Bounds on ground-state correlations in the ionic Hubbard model on the triangular necklace at n = 1

Spin-½ electrons move on an infinite one-dimensional lattice with sites A, B and C in each cell. Each cell's bonds, with the far end's cell offset in brackets, are of three types:
  α (in triangles): A–B, A–C, with t = 1
  β (in triangles): B–C, with t = 1
  γ (backbone): A–A(1), with t = 0.25
Coordination numbers are 4 for A, and 2 for B and C.

  H = −Σ_bonds t T_ij + Σ_sites [U d_i + ε n_i],

with T_ij = Σ_σ (c†_iσ c_jσ + h.c.), n_i = n_i↑ + n_i↓ and d_i = n_i↑ n_i↓. Here U = 10; ε = −2 on A; ε = 2 on B and C. There is n = 1 electron per site, and e is the ground-state energy per site. What can be proved about ⟨n(A0)⟩ and ⟨d(A0)⟩ and about other local means, in any ground state averaged over the translations and point symmetries of H? Sites are named by position, so B1 is site B of cell 1.

Bounds and proved ranges are rounded outwards (lower ends down, upper ends up). Percentages and ratios come from the printed numbers.

Averaging also over spin rotations changes none of the means bounded here. The state's expectation values (moments) have the given density, and obey four more kinds of constraint. Minimizing and maximizing a mean over all symmetric moments that do so is a semidefinite program, whose dual certifies the range.

Positivity: ⟨O†O⟩ ≥ 0 for every O on one bond, and for all linear combinations of the following. Operators are taken from windows: those of radius 0 to 4, counted in bonds, around the site B0 hold 1, 3, 5, 11 and 17 sites. The largest supplies c_i; b_i. That of radius 2 supplies S_i; {n_i, n_i²}; c_i c_i; c†_i c_j; c_i c_j; ñ_i c_j; S_i c_j; c†_i c_j c_j; S_i S_j; S_i c_l. Here a pair i, j is a bond; l is two bonds from i; ñ_i = n_i − 1; b_iσ = (2n_i,−σ − 1)c_iσ; S is the spin. Adjoints and all spin components are included. Positivity is also imposed for all O on the sites A0 B0 C0 A1. These involve 848 moments and give e ≥ 0.43613.

Energy: a ground state lies below every trial state. Uncorrelated sites, filled at random so as to minimize just the on-site terms, have energy 2/3. A Hartree–Fock state in a doubled cell (local spins up to 0.48, hardly any net spin) gives e ≤ 0.49680. Matrix-product states of bond dimension 16, 40 and 100 give e ≤ 0.43802, 0.43784 and 0.43782. So the moments' energy is held below 0.43782.

Stationarity: ⟨[H, O]⟩ = 0 for every number-conserving O. A search among O of low degree gave 31 independent equations with no new moments, raising the bound to 0.43621. Of five simple examples, the three most violated without stationarity follow. We write P_ij = c†_i↑ c†_i↓ c_j↓ c_j↑ + h.c., X_ij = Σ_σ (c†_iσ c_jσ + h.c.) n_i,−σ, Y_ij = Σ_σ (c†_iσ c_jσ + h.c.)(n_i,−σ − n_j,−σ)², S_ij = ½ c†_i σ c_j + h.c. (σ being the Pauli matrices) and R_kij = c†_k↑ c†_k↓ (c_i↓ c_j↑ + c_j↓ c_i↑) + h.c.
O = Σ_σ c†_iσ c_jσ − h.c., with i = B0, j = A0, gives after merging equivalent terms
  −2⟨n(A0)⟩ + 2⟨n(B0)⟩ + 3⟨T(A0,B0)⟩ − 10⟨X(A0,B0)⟩ + 10⟨X(B0,A0)⟩ + ⟨T(B0,C0)⟩ + 0.5⟨T(B0,A1)⟩ = 0.
From the best trial state's unrounded means these terms are about −2.08, 1.96, 0.82, −2.34, 0.87, 0.78 and −0.01, which cancel to two decimals. Without stationarity, the moments found at the lowest and highest ⟨n(A0)⟩ make it 0.24 and −0.23.
O = Σ_σ n_i,−σ c†_iσ c_jσ − h.c., with i = A0, j = B0, gives after merging equivalent terms
  4⟨d(A0)⟩ − ⟨n(A0) n(B0)⟩ + 4⟨S(A0)·S(B0)⟩ + 2⟨P(A0,B0)⟩ + 2⟨X(A0,B0)⟩ − 5⟨X(B0,A0)⟩ + 5⟨Y(A0,B0)⟩ − 0.5⟨n(A0) T(B0,C0)⟩ + 2⟨S(A0)·S(B0,C0)⟩ + ⟨R(A0,B0,C0)⟩ − 0.25⟨n(A0) T(B0,A1)⟩ + ⟨S(A0)·S(B0,A1)⟩ + 0.5⟨R(A0,B0,A1)⟩ = 0.
From the best trial state's unrounded means these terms are about 0.174, −0.998, −0.001, 0.020, 0.468, −0.433, 1.205, −0.414, −0.001, −0.019, 0.008, −0.014 and 0.005, which cancel to three decimals. Without stationarity, the moments found at the lowest and highest ⟨n(A0)⟩ make it −0.19 and 0.20.
O = Σ_σ n_i,−σ c†_iσ c_jσ − h.c., with i = B0, j = A0, gives after merging equivalent terms
  4⟨d(B0)⟩ − ⟨n(A0) n(B0)⟩ + 4⟨S(A0)·S(B0)⟩ + 2⟨P(A0,B0)⟩ − 5⟨X(A0,B0)⟩ + 9⟨X(B0,A0)⟩ + 5⟨Y(A0,B0)⟩ + ⟨X(B0,C0)⟩ + 0.5⟨X(B0,A1)⟩ − 0.5⟨n(B0) T(A0,C0)⟩ + 2⟨S(B0)·S(A0,C0)⟩ + ⟨R(B0,A0,C0)⟩ = 0.
From the best trial state's unrounded means these terms are about 0.080, −0.998, −0.001, 0.020, −1.169, 0.779, 1.205, 0.370, 0.0002, −0.112, −0.223 and 0.049, which cancel to three decimals. Without stationarity, the moments found at the lowest and highest ⟨n(A0)⟩ make it 0.09 and −0.06.

Stability: the state is a ground state of H − μN for some chemical potential μ, so ⟨O†[H − μN, O]⟩ ≥ 0. This is imposed for linear combinations of one-site operators from the window of radius 2. Since μ is unknown, they have to conserve N. For Hermitian O it is the sum rule ⟨[O, [H, O]]⟩ ≥ 0:
  O = d(A0) gives 2⟨X(A0,B0)⟩ + 0.5⟨X(A0,A1)⟩ ≥ 0;
  O = n(A0) gives 2⟨T(A0,B0)⟩ + 0.5⟨T(A0,A1)⟩ ≥ 0.

The table has the proved ranges as constraints are added, and then as some are weakened again.
constraints | ⟨n(A0)⟩ | ⟨d(A0)⟩ | seconds
single bonds and energy | 0.8328 to 1.4541 | 0.0000 to 0.4692 | 0.1
positivity and energy | 1.0285 to 1.0528 | 0.0331 to 0.0575 | 12
+ stationarity | 1.0383 to 1.0414 | 0.0428 to 0.0465 | 11
+ stability | 1.0383 to 1.0414 | 0.0428 to 0.0465 | 12
all four, with the mean-field ceiling 0.49680 | 1.0245 to 1.0795 | 0.0313 to 0.0902 | 12
no energy ceiling | 0.4925 to 1.7653 | 0.0000 to 0.8019 | 10
no energy ceiling and no stability | 0.0160 to 1.9366 | 0.0000 to 0.9402 | 8
For ⟨n(A0)⟩, stationarity narrows the range by 87%. With no ceiling it is 411 times as wide, and there stability cuts 34% of the range. For ⟨d(A0)⟩, stationarity narrows the range by 85%. With no ceiling it is 217 times as wide, and there stability cuts 15% of the range.

With all constraints, the proved ranges are these, beside uncertified values.
mean | bonds apart | proved range | best trial state | mean field
⟨n(A0)⟩ | 0 | 1.0383 to 1.0414 | 1.0394 | 1.0286
⟨n(B0)⟩ | 0 | 0.9793 to 0.9809 | 0.9803 | 0.9857
⟨d(A0)⟩ | 0 | 0.0428 to 0.0465 | 0.0436 | 0.0369
⟨d(B0)⟩ | 0 | 0.0186 to 0.0205 | 0.0200 | 0.0120
⟨T(B0,C0)⟩ | 1 | 0.687 to 0.785 | 0.783 | 0.314
⟨T(A0,B0)⟩ | 1 | 0.270 to 0.312 | 0.273 | 0.333
⟨T(A0,A1)⟩ | 1 | 0.133 to 0.209 | 0.146 | 0.098
⟨T(A0,A2)⟩ | 2 | −0.081 to 0.091 | −0.0002 | −0.0001
⟨S(B0)·S(C0)⟩ | 1 | −0.689 to −0.579 | −0.689 | −0.145
⟨S(A0)·S(B0)⟩ | 1 | −0.056 to 0.002 | −0.0002 | −0.112
⟨S(A0)·S(A1)⟩ | 1 | −0.467 to −0.220 | −0.402 | −0.229
⟨n(B0) n(C0)⟩ | 1 | 0.9211 to 0.9278 | 0.9229 | 0.9546
⟨n(A0) n(B0)⟩ | 1 | 0.9964 to 0.9988 | 0.9979 | 0.9929
⟨n(A0) n(A1)⟩ | 1 | 1.073 to 1.085 | 1.079 | 1.057
⟨P(B0,C0)⟩ | 1 | 0.0331 to 0.0382 | 0.0377 | 0.0166
⟨P(A0,B0)⟩ | 1 | 0.0096 to 0.0121 | 0.0099 | 0.0156

The sign of the spin correlation is antiferromagnetic for ⟨S(B0)·S(C0)⟩ and ⟨S(A0)·S(A1)⟩, and left open for ⟨S(A0)·S(B0)⟩. The ranges prove, for instance, ⟨n(A0)⟩ > ⟨n(B0)⟩, ⟨d(A0)⟩ > ⟨d(B0)⟩, ⟨T(B0,C0)⟩ > ⟨T(A0,B0)⟩ and ⟨T(B0,C0)⟩ > ⟨T(A0,A1)⟩. They exclude the mean-field value of 14 of these means. The energy itself is known to 0.70% of the 0.22885 gained over the uncorrelated sites: 0.43621 ≤ e ≤ 0.43782.